Bose–Hubbard model on the ruby lattice at fixed chemical potential: moment bootstrap

Each site of the infinite ruby lattice (the 3.4.6.4 tiling) holds any number of bosons, n = b†b. A site has 2 hexagon bonds and 2 triangle bonds.
H = −Σ_hexagon (b_i†b_j + h.c.) − 2 Σ_triangle (b_i†b_j + h.c.) + 5 Σ n_i(n_i − 1) − 4 Σ n_i.
Bound e, the lowest energy per site over all particle numbers.

Bounds and proved ranges are rounded outwards (lower ends down, upper ends up). Gaps come from the rounded bounds.

For a first lower bound, dropping (b_i − b_j)†(b_i − b_j) ≥ 0 from every bond leaves 5n(n − 1) − 10n on each site. For n = 0, 1, 2, … this convex function starts 0, −10, −10, 0, so e ≥ −10.

Trial states give the upper bounds −7.115 from a mean-field product with ⟨n⟩ = 1.29 and |⟨b⟩| = 1.04; −7.296 from a product of clusters of 3 sites.

The bootstrap works with the moments of a large periodic lattice's ground state, which stays a ground state when averaged over the space group, complex conjugation and the global phase. Let 1 be a neighbour of site 0 across a hexagon bond and 2 be a neighbour across a triangle bond, and average over the choices. Then
e = −4⟨n⟩ + 5⟨b†²b²⟩ − 2⟨b₀†b₁⟩ − 4⟨b₀†b₂⟩.
Minimizing this under constraints that the ground state obeys gives a lower bound. For any operators O, the matrix ⟨O†O′⟩ is positive (positivity), and ⟨[H, O]⟩ = 0 (stationarity). As no O can lower the energy, the matrix G(O, O′) = ½⟨O†[H, O′] + O′†[H, O]⟩ is positive too (stability). For example,
G(b, b) = 4⟨n⟩ − 10⟨b†²b²⟩ + 2⟨b₀†b₁⟩ + 4⟨b₀†b₂⟩
G(b†, b†) = −4 + 16⟨n⟩ + 10⟨b†²b²⟩ − 2⟨b₀†b₁⟩ − 4⟨b₀†b₂⟩
G(n, n) = 2⟨b₀†b₁⟩ + 4⟨b₀†b₂⟩
G(b², b²) = −2⟨b†²b²⟩ − 20⟨b†³b³⟩ + 4⟨b₀†²b₀b₁⟩ + 8⟨b₀†²b₀b₂⟩
G(b†b², b†b²) = −6⟨b†²b²⟩ − 26⟨b†³b³⟩ − 10⟨b†⁴b⁴⟩ + 4⟨b₀†²b₀b₁⟩ + 8⟨b₀†²b₀b₂⟩ + 2⟨b₀†³b₀²b₁⟩ + 4⟨b₀†³b₀²b₂⟩
G(b†², b†²) = 4 + 128⟨n⟩ + 122⟨b†²b²⟩ + 20⟨b†³b³⟩ − 8⟨b₀†b₁⟩ − 16⟨b₀†b₂⟩ − 4⟨b₀†²b₀b₁⟩ − 8⟨b₀†²b₀b₂⟩
G(b, b†b²) = −6⟨b†²b²⟩ − 10⟨b†³b³⟩ + 2⟨b₀†²b₀b₁⟩ + 4⟨b₀†²b₀b₂⟩

The first rung is positivity for the operators 1, b₀², b₀³, and b, b† and n on site 0 and its 4 neighbours. Later rungs add stationarity and stability, which grow with the moments in use, and these groups of operators with their adjoints (not counting any that the first rung has):
hops (8 operators): b_i†b_j, n_j on bonds at site 0
far (40 operators): b within three steps
two-step (28 operators): b_i†b_k for two-step paths that contain site 0, other than the hops
cubics (42 operators): b_i, n_i b_i, n_i b_j, b_i†b_j² on the hops' bonds
pairs (17 operators): b_i², b_i b_j there
quartics (25 operators): b_i†²b_i², b_i†²b_i b_j, n_i n_j there
integers: ⟨O†(n₀ − m)(n₀ − m − 1)O′⟩ is positive, for m = 0…3 and O of degree 2 or less
Each dual certificate is checked in interval arithmetic. Its residual is controlled by a priori bounds ⟨b†ᵏbᵏ⟩ ≤ 2.0, 2.0, 1.7, 1.9, … for k = 1, 2, …, which follow from G(bᵏ, bᵏ) ≥ 0.

Each row keeps the earlier constraints. Where there was a choice, the first column shows the gap that each candidate would leave, and the best was taken. Gaps to −7.296 are relative to the size of the best trial state's hopping energy, which is 6.60.
gap if added | added | moments | largest matrix | e ≥ | gap | seconds (other candidates excluded)
– | first rung | 13 | 6 | −11.251 | 60% | 0.03
– | stationarity and stability | 24 | 6 | −11.251 | 60% | 0.03
hops 12%, far 60%, two-step 21%, cubics 15%, pairs 60%, quartics 44%, integers 41% | hops | 126 | 14 | −8.120 | 12% | 0.07
far 12%, two-step 9.5%, cubics 8.0%, pairs 9.2%, quartics 6.9%, integers 12% | quartics | 304 | 39 | −7.751 | 6.9% | 0.2
far 6.9%, two-step 4.8%, cubics 6.3%, pairs 6.9%, integers 6.7% | two-step | 655 | 67 | −7.610 | 4.8% | 0.6
far 4.7%, cubics 4.2%, pairs 4.7%, integers 4.7% | cubics | 1013 | 67 | −7.576 | 4.2% | 2
far 3.2%, pairs 4.2%, integers 4.2% | far | 1684 | 67 | −7.510 | 3.2% | 7
pairs 3.2%, integers 3.2% | integers | 1709 | 67 | −7.509 | 3.2% | 9
– | pairs | 1709 | 67 | −7.509 | 3.2% | 9
The last rung has 212 stationarity equations. Its gap is 6.7% without stability, 4.9% without quartics, 4.5% without cubics, 4.3% without hops, 4.3% without two-step, 4.2% without far, 3.4% without stationarity and still 3.2% without integers or without pairs.

Some optimal moments of the first and last rungs follow. They are uncertified, and quantities at an optimum use their unrounded values. Extremizing a moment on the last rung, with the energy held below the best trial state's, proves a range for it. A dash marks a first-rung moment that isn't in e, or a range that wasn't calculated.
moment | first rung | last rung | proved range
⟨n⟩ | 1.50 | 1.31 | 1.20 to 1.41
⟨b†²b²⟩ | 0.75 | 0.89 | 0.68 to 1.08
⟨b₀†b₁⟩ | 1.50 | 1.07 | 0.84 to 1.17
⟨b₀†b₂⟩ | 1.500 | 1.138 | –
⟨n₀n₁⟩ | – | 1.664 | –
⟨b†³b³⟩ | – | 0.265 | –
At the last optimum, G(b, b†b²)² ≤ G(b, b) G(b†b², b†b²) reads 1.52² ≤ 3.08 × 2.99. The density is strictly between 1 and 2, which excludes a Mott insulator of integer filling. Maximizing e under the same constraints, with no trial state, gives e ≤ −3.997. In all, −7.509 ≤ e ≤ −7.296. Fitted to the last rung's moments, the operator A ≈ b₀ + 0.78n₀b₀ − 0.2 Σ_hexagon b_j − 0.51 Σ_triangle b_j + 0.026n₀ Σ_hexagon b_j + 0.043n₀ Σ_triangle b_j − 0.031 Σ_hexagon n_j b_j − 0.23 Σ_triangle n_j b_j has ⟨A†A⟩ = 0.0024 before rounding, against 1.3 for its first term alone, so its square is a nearly tight constraint.

With stationarity, stability, hops, quartics and two-step added, at other chemical potentials:
coefficient of Σ n | e ≥ | trial state's e | ⟨n⟩
1 | −2.38 | −2.10 | 0.54 to 0.92
−3/2 | −4.66 | −4.36 | 0.78 to 1.19
−13/2 | −11.24 | −10.88 | 1.33 to 1.72
−9 | −15.52 | −15.12 | 1.59 to 1.98